A lower bound from overlapping impurity models for an acyclic C₁₁H₁₃ cation in the Hubbard model

The neutral parent is C₁₁H₁₃, with the SMILES [CH2]C(=C)C=CC=CC=CC=C. Its 11 carbons, numbered in that order, have one π orbital each, and the 10 bonds are 1–2–3, 4–5–…–11 and 2–4. The Hamiltonian is H = −t Σ hᵢⱼ + U Σ nᵢ↑nᵢ↓, where hᵢⱼ = Σσ (c†ᵢσ cⱼσ + h.c.) hops along a bond. Here t = 1 and U = 3, so energies are in units of t.

We bound E₀, the lowest energy of this finite lattice model with 10 π electrons, by writing H as small impurity models plus free electrons.

Bounds are rounded outwards (lower ones down, upper ones up). Gaps and their percentages come from the printed numbers.

The Hückel levels are ±1.975, ±1.782, ±1.414, ±0.908, ±0.313 and 0, so 10 free electrons close a shell below a gap of 0.313. The best determinant found, with Sᶻ = 1, gives −6.727 and a Lanczos vector of spin 1 over 213,444 determinants gives E₀ ≤ −7.808. The difference, 1.081, serves as the correlation energy.

Let P be the spin-summed density matrix of free electrons at a temperature τ. For τ = 1, the best of seven tried for single atoms, the chemical potential is −0.26 and the occupations, each rounded from its full value, are 1.69, 1.64, 1.52, 1.31, 1.03, 0.87, 0.72, 0.47, 0.32, 0.23 and 0.19. In P, atom i is tied to just one other orbital, its bath fᵢ ∝ Σ Pᵢⱼcⱼ over j ≠ i. Since 3n↑n↓ = 1.5(n − 1)² + 1.5(n − 1), we take from H, for each atom, the two-orbital piece 1.5(nᵢ − 1)² − vΣσ(c†ᵢσfᵢσ + h.c.) + a(nᵢ − 1) + b(Σσ f†ᵢσfᵢσ − 1), with fᵢ normalized. What remains has no interaction, and the lowest energies of all the parts add up to a lower bound, although the fᵢ overlap. A piece's lowest energy is taken over all electron numbers. Below, fᵢ is row i of 100P, rounded and without its smallest entries, for the first of the equivalent atoms; v, a and b are tuned; and the slack is the piece's mean in the symmetry-averaged trial state less its bound.

atoms | fᵢ ∝ | v | a | b | energy ≥ | slack
1, 3 | 40c₂ − 3c₅ + 2c₃ + 2c₄ | 0.31 | 0.83 | 0.15 | −0.2573 | 0.146
2 | 40c₁ + 40c₃ + 38c₄ + 2c₅ − 2c₆ | 0.92 | 0.57 | 0.28 | −1.2466 | 0.131
4 | 40c₅ + 38c₂ − 3c₇ + 2c₁ + 2c₃ + 2c₆ | 0.46 | 0.74 | 0.29 | −0.4631 | 0.151
5 | 40c₄ + 40c₆ − 3c₁ − 3c₃ − 3c₈ + 2c₂ + 2c₇ | 0.64 | 0.67 | 0.24 | −0.7543 | 0.117
6 | 40c₅ + 40c₇ − 3c₉ − 2c₂ + 2c₄ + 2c₈ | 0.51 | 0.76 | 0.33 | −0.5352 | 0.118
7 | 40c₆ + 40c₈ − 3c₄ − 3c₁₀ + 2c₅ + 2c₉ | 0.59 | 0.73 | 0.31 | −0.6675 | 0.120
8 | 40c₇ + 40c₉ − 3c₅ − 3c₁₁ + 2c₆ + 2c₁₀ | 0.53 | 0.72 | 0.31 | −0.5662 | 0.114
9 | 40c₈ + 40c₁₀ − 3c₆ + 2c₇ + 2c₁₁ | 0.55 | 0.78 | 0.37 | −0.5993 | 0.131
10 | 43c₁₁ + 40c₉ − 3c₇ + 2c₈ | 0.64 | 0.56 | 0.26 | −0.7436 | 0.094
11 | 43c₁₀ − 3c₈ + 2c₉ | 0.42 | 0.77 | 0.25 | −0.4054 | 0.092

The 11 pieces add up to at least −6.4958. H's one-body matrix less theirs has eigenvalues e = −1.688, −1.452, −1.214, −0.965, −0.863, −0.861, −0.858, −0.856, −0.806, −0.733 and −0.604, and the remainder is Σ e(n − 1) over those orbitals, plus (U/2)(10 − 11) = −1.5. With 10 electrons Σ e(n − 1) is at least −1.465, so E₀ ≥ −1.5 − 1.465 − 6.4958 = −9.4608. The 11 pieces' slacks add up to 1.360, which is 82% of the 1.6528 between this and the upper bound. The pieces take so much hopping that the gap at the Fermi level shrinks from 0.313 to almost nothing in the remainder.

With P unrounded, τ sets how far the baths reach. A piece can also be a bond with its baths (orthogonalized to it and each other), any one-body terms and tuned shares of U. Each bound is found and verified in about 0.2 s for atoms and 0.7 s for bonds, and gaps are shares of the correlation energy.

τ | neighbours' share of Σ Pᵢⱼ², i ≠ j | E₀ ≥ from 11 atoms | gap | E₀ ≥ from 10 bonds | gap
0.1 | 87% | −10.160 | 218% | −8.730 | 85%
0.2 | 91% | −9.880 | 192% | −8.741 | 86%
0.3 | 94% | −9.685 | 174% | −8.675 | 80%
0.5 | 97% | −9.507 | 157% | −8.491 | 63%
0.7 | 99% | −9.435 | 151% | −8.385 | 53%
1 | 99% | −9.428 | 150% | −8.393 | 54%
2 | 99.9% | −9.499 | 156% | −8.490 | 63%

At τ = 0.7, the 10 connected triples with their baths (up to six orbitals, 21 s) give E₀ ≥ −8.095, a gap of 27%. Without baths, the bounds and gaps are −12.786 (460%) for atoms, −10.861 (282%) for bonds, −9.099 (119%) for triples and −8.378 (53%) for connected sets of four. At best, −8.095 ≤ E₀ ≤ −7.808. At other U, the best of those temperatures give:

U | best determinant | E₀ ≤ | τ | E₀ ≥ from atoms | gap | τ | E₀ ≥ from bonds | gap
0.5 | −11.600 | −11.654 | 0.1 | −11.842 | 348% | 0.1 | −11.705 | 94%
1 | −10.423 | −10.639 | 0.2 | −11.235 | 276% | 0.1 | −10.800 | 75%
2 | −8.420 | −9.019 | 0.5 | −10.248 | 205% | 0.7 | −9.422 | 67%
4 | −5.510 | −6.875 | 1 | −8.792 | 140% | 1 | −7.593 | 53%
8 | −3.480 | −4.816 | 2 | −7.380 | 192% | 1 | −5.922 | 83%